Free energy of the Ising model with couplings of both signs on the hyperoctagon lattice with two types of bond

The infinite hyperoctagon lattice has sites A, B, C and D in each cell (x,y,z). With a bare letter meaning cell 0, the bonds of type 1 are the translates of A–B, A–C(1,0,0) and A–D(0,0,−1); those of type 2 are the translates of B–C, B–D and C–D(0,1,0). Each site has a spin + or −, and δᵢⱼ is 1 for equal spins and 0 otherwise. The Boltzmann weight has a factor (1/10)^δᵢⱼ for each bond of type 1 and (3/2)^δᵢⱼ for each bond of type 2. Up to a shift of the energy's zero, that is H = −ΣJσᵢσⱼ with βJ₁ = −1.151 and βJ₂ = 0.203. Z sums these weights on a box of N sites with free boundaries. Bound p = lim (ln Z)/N, which is −βf per site.

Bounds are rounded outwards (lower ones down, upper ones up), and the gaps between them come from the printed numbers.

Give the states +, − independent probabilities (367/368, 1/368) on A; (1/21, 20/21) on B, C and D. By Gibbs–Bogoliubov, p is at least any state's entropy plus its mean log weight, here 0.14828 + 0.03756 ln(1/10) + 0.68197 ln(3/2), so p ≥ 0.3383.

Order the sites by z, then y, then x, then letter, and write the weight as a product of one factor W per site, which depends on that site and on a few earlier ones, its shield. Summing over the last site turns its W into a number R(shield), and so on backwards, so each site multiplies Z by between min R and max R. Moving a positive factor from some sites in one W to their translates in another leaves p unchanged, and can make R more even. Each site is numbered 0, and its shield 1, 2, … is the first k of its list, but always includes those before the semicolon, with which it interacts.
A: D(0,0,−1); A(−1,0,0), C(0,−1,0), D(1,0,−1), C(1,−1,0), D(1,1,−1), D(0,1,−1), D(−1,0,0), D(2,0,−1), D(2,1,−1)
B: A; A(−1,0,0), C(0,−1,0), D(0,1,−1), D(−1,0,0), D(−1,1,−1), D(−1,−1,0), C(1,−1,0), D(0,−1,0), C(−1,0,0)
C: B, A(−1,0,0); D(0,1,−1), D(−1,1,−1), C(−1,0,0), D(−1,0,0), D(1,1,−1), A, D(0,2,−1), D(1,2,−1)
D: B, C(0,−1,0); D(−1,0,0), D(−1,−1,0), C(1,−1,0), D(0,−1,0), D(1,0,−1), D(−2,0,0), A, C
Shield states are listed up to reversing all spins.

With nothing moved, only the sites that interact with site 0 matter.
A: W = (1/10)^δ₀₁, and R = 1/10 + 1 = 11/10 always.
B: W = (1/10)^δ₀₁, and R = 1/10 + 1 = 11/10 always.
C: W = (1/10)^δ₀₂ · (3/2)^δ₀₁, so R(++) = 3/20 + 1 = 23/20, R(+−) = 3/2 + 1/10 = 8/5.
D: W = (3/2)^(δ₀₁ + δ₀₂), so R(++) = 9/4 + 1 = 13/4, R(+−) = 2×3/2 = 3.
Hence 11/10 × 11/10 × 23/20 × 3 ≤ e^(4p) ≤ 11/10 × 11/10 × 8/5 × 13/4, and 0.357 ≤ p ≤ 0.460.

At k = 2, move factors from 1,2 of B to 0,2 of A and 1,2 of C to 0,2 of B.
A: W = (1/10)^δ₀₁ · (13/10)^δ₀₂, so R(++) = 13/100 + 1 = 113/100, R(+−) = 1/10 + 13/10 = 7/5.
B: W = (1/10)^δ₀₁ · (10/13)^δ₁₂ · (5/7)^δ₀₂, so R(++) = 5/91 + 10/13 = 75/91, R(+−) = 1/10 + 5/7 = 57/70.
C: W = (1/10)^δ₀₂ · (3/2)^δ₀₁ · (7/5)^δ₁₂, so R(++) = 21/100 + 7/5 = 161/100, R(+−) = 3/2 + 1/10 = 8/5.
D: W = (3/2)^(δ₀₁ + δ₀₂), so R(++) = 9/4 + 1 = 13/4, R(+−) = 2×3/2 = 3.
Hence 113/100 × 57/70 × 8/5 × 3 ≤ e^(4p) ≤ 7/5 × 75/91 × 161/100 × 13/4, and 0.371 ≤ p ≤ 0.450.

At k = 4, move factors from 1,2 of A to 4,0 of A; 1,4 of A to 3,0 of D; 1,2 of B to 0,2 of A; 1,3 of B to 0,3 of A; 1,2 of C to 0,2 of B and 1,2 of D to 0,3 of B.
A: W = (1/10)^δ₀₁ · (29/36)^(δ₀₄ − δ₁₂) · (31/37)^δ₁₄ · (17/13)^δ₀₂ · (28/29)^δ₀₃, so R(++++) = 1.146, R(+++−) = 1.157, R(++−+) = 0.110 + 1.004 = 1.114, R(++−−) = 1.128, R(+−++) = 0.065 + 1.096 = 1.161, R(+−+−) = 1.150, R(+−−+) = 1.125, R(+−−−) = 1.117.
B: W = (1/10)^δ₀₁ · (13/17)^δ₁₂ · (29/28)^δ₁₃ · (18/25)^δ₀₂ · (23/22)^δ₀₃, so R(++++) = R(+++−) = 0.0596 + 0.7920 = 0.8516, R(++−+) = R(++−−) = 0.05506 + 0.79947 ≈ 0.8545, R(+−++) = R(+−+−) = 0.1083 + 0.7457 = 0.8540, R(+−−+) = R(+−−−) = 0.1000 + 0.7527 = 0.8527.
C: W = (1/10)^δ₀₂ · (3/2)^δ₀₁ · (25/18)^δ₁₂, so R(+−++) = R(+−+−) = R(+−−+) = R(+−−−) = 3/2 + 1/10 = 8/5, and otherwise R = 115/72.
D: W = (3/2)^(δ₀₁ + δ₀₂) · (37/31)^δ₀₃ · (22/23)^δ₁₂, so R(++++) = R(+++−) = 2.5687 + 0.9565 ≈ 3.525, R(++−+) = R(++−−) = 2.152 + 1.142 = 3.294, and otherwise R = 3.290.
Hence, rounding outwards, 1.113 × 0.8516 × 115/72 × 3.290 ≤ e^(4p) ≤ 1.161 × 0.8546 × 8/5 × 3.526, and 0.401 ≤ p ≤ 0.431.

Next, arbitrary moved factors are optimized for each side separately, the lower one by a local search. The upper bound is then the Markov entropy decomposition, which replaces the entropy per site by that of a site given its shield. Gaps are relative to Δ = p + 0.0183, the gain over uniformly random states, which is 0.431 at the midpoint of the best bounds.
k | shield states | p ≥ | p ≤ | gap/Δ | time
1 | 6 | 0.388 | 0.460 | 17% | 0.1 s
2 | 8 | 0.392 | 0.448 | 13% | 0.1 s
3 | 16 | 0.393 | 0.445 | 12% | 0.2 s
4 | 32 | 0.403 | 0.427 | 5.6% | 0.2 s
6 | 128 | 0.406 | 0.420 | 3.2% | 0.3 s
8 | 512 | 0.4093 | 0.4165 | 1.7% | 1 s
10 | 2,048 | 0.4103 | 0.4153 | 1.2% | 6 s

The Bethe approximation, 0.4121, is not excluded by the bounds. At k = 8, the upper bound is 0.460 with nothing moved, no better with one-site factors and 0.4165 with pairs, as with all factors.

The local distribution that attains the k = 10 upper bound has, uncertified, ⟨δᵢⱼ⟩ = 0.087 on type 1 and ⟨δᵢⱼ⟩ = 0.635 on type 2, against 0.050 and 0.909 in the product state. With the weight (3/2)^(δᵢⱼ) changed to w^(δᵢⱼ), the bounds on p are these.
w | product state ≥ | k = 8 ≥ | k = 8 ≤
8/7 | 0.157 | 0.29632 | 0.29673
5/4 | 0.215 | 0.3324 | 0.3339
4/3 | 0.258 | 0.3591 | 0.3620
3/2 | 0.338 | 0.4093 | 0.4165
5/3 | 0.410 | 0.455 | 0.470
2 | 0.539 | 0.557 | 0.572
3 | 0.832 | 0.8360 | 0.8405